Certifying the spin gap of a seven-site cluster with 11 bonds in the Hubbard model

The seven sites have one orbital each, and the 11 bonds are 1–2–3–4–5–6, 1–3, 1–5, 1–7, 2–5, 2–7 and 3–7. The Hamiltonian is H = −t Σ hᵢⱼ + U Σ nᵢ↑nᵢ↓, where hᵢⱼ = Σσ (c†ᵢσ cⱼσ + h.c.) hops along a bond. Here t = 1 and U = 4, so energies are in units of t.

For seven electrons in this finite lattice model, E(S) is the lowest energy with total spin S. Which spin lies lowest, and by how much?

Bounds are rounded outwards (lower ones down, upper ones up, after a tiny safety margin that can shift even round values). Gaps and percentages come from the rounded numbers.

The one-electron levels are −3.5329, −1.1158, −0.3749, 0.4770, 1, 1.2183 and 2.3283, so seven free electrons leave an open shell, with one in the orbital at 0.4770. Site by site, the frontier orbital is (0.26, 0.26, −0.34, 0.02, 0.33, −0.70, −0.38) at 0.4770. The odd ring on sites 1, 2 and 7 puts the graph outside Lieb's theorem.

S | multiplets | free electrons | E(S) ≤ (numerical eigenvector)
1/2 | 784 | −9.57 | −4.347
3/2 | 392 | −8.20 | −4.026
5/2 | 48 | −5.86 | −2.972
7/2 | 1 | 0.00 | 0.001

The trial states suggest Δ = E(3/2) − E(1/2) ≈ 0.321, but a positive lower bound on Δ needs a lower bound on E(3/2) above −4.347. We minimize ⟨H⟩ over moments for which ⟨A†B⟩ is a positive semidefinite matrix, and verify the dual solution in interval arithmetic. The sector enters as ⟨A†Z⟩ = 0 for Z = Σnᵢ − 7 and the total Sᶻ − S and S⁺, which annihilate a multiplet's top state. Moments are averaged over the symmetry (1↔2). Rung 0 draws A and B from 1, cᵢσ, nᵢ, nᵢ↑nᵢ↓, cᵢ↑cᵢ↓ and the spins Sᵢ, and each later rung adds a family, all together with adjoints, spin-rotated images and i ↔ j.

rung | added | moments | seconds | E(1/2) ≥ | E(3/2) ≥ | Δ ≥ | Δ ≤
0 | – | 223 and 223 | 0.1 | −8.787 | −7.989 | −3.642 | 4.761
1 | nᵢ↓cᵢ↑ on the 7 sites | 317 and 317 | 0.2 | −5.475 | −4.742 | −0.395 | 1.449
2 | Sᶻᵢcⱼ↑ + S⁻ᵢcⱼ↓ on the 11 bonds | 822 and 822 | 0.9 | −4.638 | −4.263 | 0.084 | 0.612
3 | Sᶻᵢcₖ↑ + S⁻ᵢcₖ↓ on the 8 pairs i, k two bonds apart | 1468 and 1468 | 3.3 | −4.557 | −4.181 | 0.166 | 0.531
4 | nᵢcⱼ↑ on the 11 bonds | 2327 and 2327 | 12 | −4.536 | −4.143 | 0.204 | 0.510
5 | c†ᵢσ cⱼσ′ and cᵢσ cⱼσ′ on the 11 bonds | 2701 and 2701 | 18 | −4.530 | −4.133 | 0.214 | 0.504
6 | c†ⱼ↓cᵢ↑cᵢ↓ on the 11 bonds | 3713 and 3713 | 41 | −4.488 | −4.094 | 0.253 | 0.462

Rung 2 is the first to prove Δ > 0, and the last bracket is 65% as wide as the expected gap. For the other spins, rung 1 without the condition on S⁺ gives E(S) ≥ −3.217 for all S ≥ 5/2. So the ground state is a doublet, and these bounds put every other spin at least 0.253 higher. Here the sectors are small enough for verified Cholesky factorizations of H − E. With the numerical eigenvectors they give −4.3475 ≤ E(1/2) ≤ −4.3474 and −4.0264 ≤ E(3/2) ≤ −4.0263, so 0.3210 ≤ Δ ≤ 0.3212. The differences of each rung's two lower bounds, 0.733, 0.375, 0.376, 0.393, 0.397 and 0.394 from rung 1 on, are only estimates. At rung 3, a rotation-invariant mixture with only ⟨S²⟩ ≥ 15/4 has 668 moments and gives E(3/2) ≥ −4.435, a loss of 0.254. Keeping Sᶻ = 3/2 but dropping the condition on S⁺ gives −4.184, a loss of 0.003.

Some uncertified moments at rung 6, beside the symmetry-averaged trial states', are:

moment | S = 1/2, optimum | S = 1/2, trial | S = 3/2, optimum | S = 3/2, trial
⟨Sᶻ₁⟩ | 0.111 | 0.010 | 0.363 | 0.390
⟨Sᶻ₃⟩ | −0.055 | −0.083 | 0.076 | 0.064
⟨Sᶻ₄⟩ | 0.100 | 0.097 | 0.327 | 0.358
⟨Sᶻ₅⟩ | −0.063 | −0.090 | −0.093 | −0.129
⟨Sᶻ₆⟩ | 0.202 | 0.253 | 0.386 | 0.399
⟨Sᶻ₇⟩ | 0.095 | 0.302 | 0.079 | 0.028
⟨h₁₂⟩ | 0.738 | 1.276 | 0.171 | 0.123
⟨h₁₃⟩ | 0.306 | 0.244 | 0.440 | 0.425
⟨h₁₅⟩ | 0.559 | 0.496 | 0.687 | 0.700
⟨h₁₇⟩ | 0.602 | 0.397 | 0.459 | 0.444
⟨h₃₄⟩ | 1.125 | 1.189 | 0.586 | 0.514
⟨h₃₇⟩ | 0.708 | 0.805 | 1.115 | 1.262
⟨h₄₅⟩ | 0.720 | 0.741 | 0.844 | 0.859
⟨h₅₆⟩ | 1.087 | 1.097 | 0.827 | 0.839
electrons per orbital at −1.1158 | 1.722 | 1.736 | 1.654 | 1.684
electrons per orbital at −0.3749 | 1.494 | 1.546 | 1.059 | 1.017
electrons per orbital at 0.4770 | 0.772 | 0.945 | 0.983 | 1.019
electrons per orbital at 1.0000 | 0.591 | 0.259 | 0.966 | 1.000
electrons per orbital at 1.2183 | 0.352 | 0.411 | 0.294 | 0.236

For other values of U the first rungs give these lower bounds on Δ.

U | E(1/2) ≤ | E(3/2) ≤ | difference | rung 1 | rung 2 | rung 3 | rung 4
−8 | −28.926 | −22.187 | 6.739 | 6.054 | 6.276 | 6.376 | 6.501
−2 | −13.650 | −11.262 | 2.388 | 2.199 | 2.251 | 2.293 | 2.338
1 | −7.851 | −6.879 | 0.972 | 0.893 | 0.936 | 0.950 | 0.961
2 | −6.396 | −5.741 | 0.655 | 0.382 | 0.546 | 0.589 | 0.614
8 | −2.590 | −2.320 | 0.270 | −0.672 | 0.050 | 0.141 | 0.164
16 | −1.413 | −1.230 | 0.183 | −0.471 | 0.091 | 0.149 | 0.155